Weighted clusters for the spin-1/2 Heisenberg model on a planar tiling (3.5.3.5; 3.5.4.5; 4.5.4.5), J = (0.8, 0.5, 1)

Spins 1/2 sit on an infinite planar tiling with the polygons (3.5.3.5; 3.5.4.5; 4.5.4.5) around its vertices. Its 2D cell has five sites (A1, A2, B1, B2, C), and B2(1,0) is B2 shifted by (1,0) cells. Each cell's ten bonds form three symmetry classes:
class 1, J₁ = 0.8: A1–B1, A1–B2(1,0), A2–B1, A2–B2 (making chains)
class 2, J₂ = 0.5: B1–B2, B1–B2(1,0) (making chains)
class 3, J₃ = 1: A1–C(0,−1), A1–C(1,−1), A2–C, A2–C(−1,0) (making one-dimensional strands)
H = Σ J Sᵢ·Sⱼ counts each bond once, with ħ = 1. Bound the ground-state energy per site, e.

Bounds are rounded outwards (lower ones down, upper ones up), and a tiny safety margin can shift even round values. Unless stated otherwise, gaps and percentages come from the printed numbers.

Let c₁, c₂, c₃ be the means of ⟨S·S⟩ over each class. Then e = 0.64 c₁ + 0.2 c₂ + 0.8 c₃. Adding angular momenta shows 4c₃ ≥ −3/2 on a four-arm star (C, A2, A1(0,1), A2(1,0), A1(−1,1)), 2c₁ + 2c₃ ≥ −3/2 on a four-arm star (A1, B1, B2(1,0), C(0,−1), C(1,−1)) and 2c₁ + c₂ ≥ −3/4 on a triangle (A2, B1, B2). Multiplying by 0.14, 0.12 and 0.2 and summing gives e ≥ −0.5400.

Any state bounds e from above. These repeat a unit along the given cell vectors, perhaps with commuting or disjoint gates on top, so that interval arithmetic can evaluate them on the infinite lattice.
optimized unit | repeated by | e ≤
five unentangled spins | (1,0) (0,1) | −0.3139
five spins with 10 commuting gates exp(−iθSᶻSᶻ), one a bond, in local axes | (1,0) (0,1) | −0.4323
one 15-site cluster | (2,−1) (1,1) | −0.4182
one 15-site cluster joined by two 4-site and one 3-site gate | (2,−1) (1,1) | −0.4460

For Anderson's cluster bound, spread one cell's total couplings, 3.2 for c₁, 1 for c₂ and 4 for c₃, over the matching terms in a cluster, to make an operator W. Averaged over its symmetry copies, ⟨W⟩ = 5e in the ground state, so e ≥ λ/5 for its lowest eigenvalue λ. The weights can be tuned, and other terms added with weights that cancel over equivalent places, since neither changes that average. These are six of 49 clusters tried with tuned weights, each the best trade-off of bound and simplicity in its size range, except V, picked as a weaker contrast:
I, a class-1 bond with four of its five neighbours: A1, B1, B2(1,0), B2, C(0,−1), C(1,−1)
II, a class-3 bond with five of its six neighbours and one further site: A1, C(0,−1), A2(1,−1), C(1,−1), B1, B2(1,0), A1(−1,0), B2
III, a pentagon with six of its seven neighbours: A1, B1, B2, A1(−1,0), C(0,−1), B1(−1,0), B2(1,0), A2(0,−1), A2(1,−1), C(1,−1), C(−1,−1)
IV, a pentagon with six of its seven neighbours and two further sites: A1, B1, B2, A1(−1,0), C(0,−1), B1(−1,0), B2(1,0), A2(0,−1), A2(1,−1), C(1,−1), C(−1,−1), B1(0,−1), B2(1,−1)
V, C with its four neighbours and eight further sites: C, A2, A1(0,1), A2(1,0), A1(−1,1), B1, B1(0,1), B2(1,0), B2(0,1), B2, B1(1,0), B1(−1,1), B2(1,1)
VI, C with its four neighbours and ten further sites: C, A2, A1(0,1), A2(1,0), A1(−1,1), C(1,0), C(−1,0), B1, B1(0,1), B2(1,0), B2(0,1), B2, B1(1,0), B1(−1,1), B2(1,1)

The table has certified lower bounds on e, with the number of free weights in brackets. The gap is from a row's best bound to the best trial state's energy, relative to that energy's magnitude, 0.4460.
cluster | sites | bonds by class | equal weights | tuned weights | added pair terms | added four-site terms | gap | seconds
I | 6 | 2+2+2 | −0.5753 | −0.5336 (3) | −0.5324 (6) | −0.5322 (12) | 19% | 0.1
II | 8 | 3+2+5 | −0.5879 | −0.5071 (7) | −0.5045 (12) | −0.5019 (38) | 13% | 0.3
III | 11 | 4+3+8 | −0.5545 | −0.4824 (5) | −0.4769 (10) | −0.4743 (53) | 6.3% | 4
IV | 13 | 6+4+8 | −0.5319 | −0.4784 (7) | −0.4719 (18) | not run | 5.8% | 4
V | 13 | 8+6+4 | −0.5148 | −0.4866 (2) | −0.4866 (4) | not run | 9.1% | 1
VI | 15 | 8+6+8 | −0.5055 | −0.4674 (3) | −0.4650 (7) | not run | 4.3% | 16
On VI, tuned weights close 64% of the gap from −0.5055 and added pair terms 4.0%. The 11 sites of III beat the 13 of V by 0.0123.

Number the sites of VI from 1 to 15. Each row's terms share its weight evenly.
for | terms | equal weight | mean in a ground state of that W | tuned weight
c₁ | 2–8, 3–9, 4–10, 5–11 | 1.6 | −0.104 | 1.65
c₁ | 2–12, 3–15, 4–13, 5–14 | 1.6 | −0.384 | 1.55
c₂ | 8–10, 9–11 | 1/3 | −0.681 | 0.05
c₂ | 8–12, 9–15, 10–13, 11–14 | 2/3 | −0.059 | 0.95
c₃ | 1–2, 1–3, 1–4, 1–5 | 2 | −0.315 | 3.23
c₃ | 2–7, 3–6, 4–6, 5–7 | 2 | −0.426 | 0.77
Equal weights let c₁ be −0.384 on 2–12 but −0.104 on the equivalent 2–8. Tuning gives these two terms the weights 0.39 and 0.41, and both means become −0.227 in a mixture of the tuned W's lowest states. For total Sᶻ = 1/2, 3/2, 5/2, 7/2, 9/2, W's lowest levels are −2.3371, −2.3371, −2.3368, −2.3346, −1.6412, and no other sector goes below the least of them. With these rounded weights, interval Cholesky factorization proves W ≥ −2.3371, so e ≥ −0.4675. The table's −0.4674 comes from a separate certificate, with the weights tuned to seven decimals.

That optimum still tells apart operators that the lattice makes equivalent. Added terms equalize the sets (a) and (b) in turn, each the best of up to four tried, using two of the four further free weights.
set | added terms | mean just before its turn | weight
(a) | S·S on 1–8, 1–9, 1–10, 1–11 | 0.091 | −0.29
(a) | S·S on 6–13, 6–15, 7–12, 7–14 | 0.124 | 0.29
(b) | S·S on 1–12, 1–13, 1–14, 1–15 | 0.097 | −0.3
(b) | S·S on 6–9, 6–10, 7–8, 7–11 | 0.140 | 0.3
The six earlier weights are now 1.64, 1.56, 0.06, 0.94, 3.16, 0.84. With this rounding, W ≥ −2.3262, so e ≥ −0.4653, a gain of 0.0022. With unrounded weights, the two steps bring 16% and 84% of the gain. The table's −0.4650 comes from a separate certificate, with all seven free weights tuned to seven decimals.

The best lower bound is the table's entry for VI with added pair terms, whose certificate isn't printed. So −0.4650 ≤ e ≤ −0.4460, which is 0.1321 to 0.1511 below the unentangled state's −0.3139. Diagonalizing 20 sites with periods (3,−1) (1,1) gives an uncertified −0.4579.
uncertified mean | optimum of cluster VI | best trial state | difference × coefficient in e
c₁ | −0.2128 | −0.3736 | −0.1029
c₂ | −0.2514 | 0.2089 | 0.0921
c₃ | −0.3481 | −0.3110 | 0.0297
The last column adds up to 0.0189, which differs from cluster VI's gap of 0.0190 owing to rounding.

Retuning cluster IV, without added terms, at other values of J₁ gives these bounds, beside its uncertified means:
J₁ | e ≥ | c₁ | c₂ | c₃
0.2 | −0.4021 | −0.05 | −0.48 | −0.37
0.4 | −0.4177 | −0.14 | −0.39 | −0.37
0.6 | −0.4436 | −0.19 | −0.32 | −0.36
1 | −0.5367 | −0.39 | 0.20 | −0.33
1.2 | −0.6004 | −0.40 | 0.20 | −0.32
1.6 | −0.7316 | −0.42 | 0.20 | −0.30
Used as a trial state at another J₁, the original ground state has energy e + (0.8 c₁)(J₁ − 0.8), which can't be below that row's bound. Since e ≤ −0.4460, J₁ = 1.6 gives c₁ ≥ (−0.7316 + 0.4460)/0.64 ≥ −0.447 and J₁ = 0.2 gives c₁ ≤ (−0.4021 + 0.4460)/(−0.48) ≤ −0.091.